Building Bazley's bound for ¹A₁, ³B₂ and ¹B₂ in LiHe₂⁵⁺ (isosceles triangle with apex angle 90°, R = 0.6 bohr)

Two electrons move in the continuum around fixed nuclei: He(1) and He(2) are each a distance R from Li, at an angle of 90°, where R = 0.6. In atomic units Ĥ = h₁ + h₂ + 1/r₁₂, with h = −∇²/2 − 2/r_He(1) − 3/r_Li − 2/r_He(2). Energies omit the nuclear repulsion, 2·6/0.6 + 4/0.8485 ≈ 24.714. The point group is C2v, with He(1) at (0, 0.42, −0.18), Li at (0, 0, 0.24) and He(2) at (0, −0.42, −0.18). In each of the sectors ¹A₁ (totally symmetric), ³B₂ (transforming like y) and ¹B₂, the levels are E₀ ≤ E₁ ≤ …, with each multiplet counted once. Which configurations carry the lower bound on E₀?

Bounds are rounded outwards (lower ones down, upper ones up). Gaps and percentages come from the printed numbers.

The states of h below −1.16 are counted by the eigenvalues above 1 of its Birman–Schwinger kernel. Expanding that in 1950 Sturmians, with a bound on the rest, shows that eigenvalue number 31 is at most 0.941, so there are only 30: 13×a₁ + 7×b₂ + 7×b₁ + 3×a₂. Gaussian orbitals |i⟩ approximate those, and 5×a₁ + 2×b₂ + a₂ + 2×b₁ more, marked °, allow for correlation. Bounds on their residuals prove h ≥ Σ eᵢ|i⟩⟨i| − 1.16(1 − P), where P projects on all 40. These are the main ones used below, with their radius about the centre of charge, their mean inverse distance from each kind of centre (which shows where they sit) and their e:

orbital | √⟨r²⟩ | ⟨1/r_He(1)⟩ | ⟨1/r_Li⟩ | e
1a₁ | 0.501 | 1.91 | 3.07 | −11.391
1b₂ | 0.806 | 1.89 | 1.45 | −6.393
2a₁ | 0.833 | 1.50 | 1.81 | −5.905
3a₁ | 1.4 | 0.89 | 1.13 | −4.074
4a₁ | 1.5 | 0.90 | 0.83 | −2.919
2b₂ | 1.6 | 0.84 | 0.82 | −2.866
3b₂ | 1.9 | 0.75 | 0.68 | −2.680
7a₁ | 2.7 | 0.49 | 0.58 | −2.060
7b₂ | 3.5 | 0.42 | 0.39 | −1.503
13a₁ | 4.5 | 0.31 | 0.35 | −1.239
14a₁° | 1.9 | 1.56 | 1.28 | −0.584
15a₁° | 1.8 | 1.28 | 1.24 | −0.417
9b₂° | 1.6 | 1.70 | 1.58 | −0.111
17a₁° | 1.8 | 1.25 | 1.99 | 0.164

Without repulsion a configuration has its bare energy, the sum of its e. A state with an electron outside P is only known to lie above −11.391 − 1.16 = −12.551, a ceiling on every bound from these orbitals. Bazley's projection restores part of the repulsion: by Cauchy–Schwarz, 1/r₁₂ is at least the operator that is (Q r₁₂ Q)⁻¹ on a set Q of configurations and 0 elsewhere, so that replacement lowers every level. A bound is set either by an eigenvalue of the matrix inside Q or by something left outside. Q starts from the lowest configuration. Each later step adds the lowest one outside if that holds the bound down, and otherwise the one that gains most at that step. The first few give a certificate: with their bare energies D on a diagonal and a rounded matrix M ≥ Q r₁₂ Q, completing squares in D + M⁻¹ − x leaves as many negative ones as there are eigenvalues below x. That is done with the exact M⁻¹ and shown rounded, without terms under 0.0005, and rounding M and x can leave it a little below the table's row for the same configurations. The conclusions use each table's last row, and not these short certificates.

¹A₁ has 18·19/2 (a₁⊗a₁) + 9·10/2 (b₂⊗b₂) + 9·10/2 (b₁⊗b₁) + 4·5/2 (a₂⊗a₂) = 271 configurations. From above, 256 correlated Gaussians give −20.8094, which leaves 1.9726 to recover from bare (1a₁)².

added to Q | its bare energy | bound set by | E₀ ≥ | recovered
(1a₁)² | −11.391 − 11.391 = −22.782 | Q's matrix | −21.208 | 79.8%
1a₁ 3a₁ | −11.391 − 4.074 = −15.465 | Q's matrix | −21.160 | 82.2%
1a₁ 17a₁° | −11.391 + 0.164 = −11.227 | Q's matrix | −21.136 | 83.4%
1a₁ 7a₁ | −11.391 − 2.060 = −13.451 | Q's matrix | −21.114 | 84.6%
1a₁ 13a₁ | −11.391 − 1.239 = −12.630 | Q's matrix | −21.090 | 85.8%
(1b₂)² | −6.393 − 6.393 = −12.786 | Q's matrix | −21.075 | 86.5%
(2a₁)² | −5.905 − 5.905 = −11.810 | Q's matrix | −21.061 | 87.2%
all 271 |  | Q's matrix | −20.926 | 94.1%

For the first three, with x = −21.138:

rows of M | rows of M⁻¹, to four decimals | diagonal of D + M⁻¹ − x
0.636  −0.167  −0.093 | 1.6548  0.2322  0.1470 | 0.0108
−0.167  1.317  −0.200 | 0.2322  0.8092  0.1346 | 6.4822
−0.093  −0.200  1.363 | 0.1470  0.1346  0.7635 | 10.6745

The quadratic form is about 10.674(v₃ + 0.014v₁ + 0.013v₂)² + 6.480(v₂ + 0.036v₁)² + 0.0006v₁². Outside Q nothing is below 1a₁ 2a₁ at −17.296, so E₀ ≥ −21.138, against the table's −21.136.

³B₂ has 18·9 (a₁⊗b₂) + 9·4 (b₁⊗a₂) = 198 configurations. From above, 256 correlated Gaussians give −16.6262, which leaves 1.1578 to recover from bare 1a₁ 1b₂.

added to Q | its bare energy | bound set by | E₀ ≥ | recovered
1a₁ 1b₂ | −11.391 − 6.393 = −17.784 | Q's matrix | −16.765 | 88.0%
1b₂ 3a₁ | −6.393 − 4.074 = −10.467 | Q's matrix | −16.746 | 89.7%
1a₁ 3b₂ | −11.391 − 2.680 = −14.071 | Q's matrix | −16.732 | 90.9%
1a₁ 9b₂° | −11.391 − 0.111 = −11.502 | Q's matrix | −16.721 | 91.8%
1a₁ 7b₂ | −11.391 − 1.503 = −12.894 | Q's matrix | −16.711 | 92.7%
1b₂ 17a₁° | −6.393 + 0.164 = −6.229 | Q's matrix | −16.705 | 93.2%
1b₂ 7a₁ | −6.393 − 2.060 = −8.453 | Q's matrix | −16.700 | 93.6%
all 198 |  | Q's matrix | −16.647 | 98.2%

For the first three, with x = −16.734:

rows of M | rows of M⁻¹, to four decimals | diagonal of D + M⁻¹ − x
0.982  −0.177  −0.175 | 1.0554  0.1142  0.0928 | 0.0054
−0.177  1.568  0.084 | 0.1142  0.6516  −0.0184 | 6.9186
−0.175  0.084  1.887 | 0.0928  −0.0184  0.5394 | 3.2024

The quadratic form is about 6.919(v₂ + 0.017v₁ − 0.003v₃)² + 3.202(v₃ + 0.029v₁)² + 0.0009v₁². Outside Q nothing is below 1a₁ 2b₂ at −14.257, so E₀ ≥ −16.734, against the table's −16.732.

¹B₂ has 18·9 (a₁⊗b₂) + 9·4 (b₁⊗a₂) = 198 configurations. From above, 256 correlated Gaussians give −16.1914, which leaves 1.5926 to recover from bare 1a₁ 1b₂.

added to Q | its bare energy | bound set by | E₀ ≥ | recovered
1a₁ 1b₂ | −11.391 − 6.393 = −17.784 | Q's matrix | −16.496 | 80.9%
1a₁ 3b₂ | −11.391 − 2.680 = −14.071 | Q's matrix | −16.459 | 83.2%
1a₁ 9b₂° | −11.391 − 0.111 = −11.502 | Q's matrix | −16.415 | 86.0%
1a₁ 7b₂ | −11.391 − 1.503 = −12.894 | Q's matrix | −16.382 | 88.0%
1b₂ 4a₁ | −6.393 − 2.919 = −9.312 | Q's matrix | −16.375 | 88.5%
1b₂ 15a₁° | −6.393 − 0.417 = −6.810 | Q's matrix | −16.369 | 88.8%
1b₂ 14a₁° | −6.393 − 0.584 = −6.977 | Q's matrix | −16.364 | 89.2%
all 198 |  | Q's matrix | −16.281 | 94.4%

For the first three, with x = −16.418:

rows of M | rows of M⁻¹, to four decimals | diagonal of D + M⁻¹ − x
0.777  −0.222  −0.157 | 1.3883  0.1978  0.2215 | 0.0223
−0.222  1.874  −0.282 | 0.1978  0.5808  0.1576 | 2.9278
−0.157  −0.282  1.236 | 0.2215  0.1576  0.8732 | 5.7892

The quadratic form is about 5.789(v₃ + 0.038v₁ + 0.027v₂)² + 2.923(v₂ + 0.066v₁)² + 0.0012v₁². Outside Q nothing is below 1a₁ 2b₂ at −14.257, so E₀ ≥ −16.418, against the table's −16.415.

Taking out of the full Q every configuration with an orbital of one symmetry lowers the bounds by:

orbitals | ¹A₁ | ³B₂ | ¹B₂
a₁ | 1.856 (to bare (1a₁)²) | 1.137 (to bare 1a₁ 1b₂) | 1.503 (to bare 1a₁ 1b₂)
b₂ | 0.050 | 1.137 (to bare 1a₁ 1b₂) | 1.503 (to bare 1a₁ 1b₂)
b₁ | 0.027 | 0.006 | 0.018
a₂ | 0.001 | 0.006 | 0.018

The full bounds took 27 s. In the vector that attains each (uncertified), the slack comes from the projected repulsion and from replacing h by e. Those two parts reach from the unrounded bound up to that vector's own true energy, and so need not add up to the gap to the Gaussians' upper bound. That gap is also given relative to the ionization energy (the ion's ground energy, from a separate trial function, less this level's upper bound: −11.389 + 20.809 = 9.420 for ¹A₁, −11.389 + 16.626 = 5.237 for ³B₂, −11.389 + 16.191 = 4.802 for ¹B₂).

sector | leading weights | true − projected repulsion | ⟨h₁ + h₂⟩ − bare | gap
¹A₁ | (1a₁)² 0.992, 1a₁ 3a₁ 0.0027, 1a₁ 2a₁ 0.0015 | 1.9131 − 1.7947 = 0.1184 | 0.0079 | 0.1166 (1.2%)
³B₂ | 1a₁ 1b₂ 0.995, 1a₁ 3b₂ 0.0020, 1a₁ 9b₂° 0.00060 | 1.1274 − 1.1123 = 0.0151 | 0.0078 | 0.0208 (0.40%)
¹B₂ | 1a₁ 1b₂ 0.985, 1a₁ 3b₂ 0.0083, 1a₁ 9b₂° 0.0029 | 1.5143 − 1.4296 = 0.0847 | 0.0164 | 0.0896 (1.9%)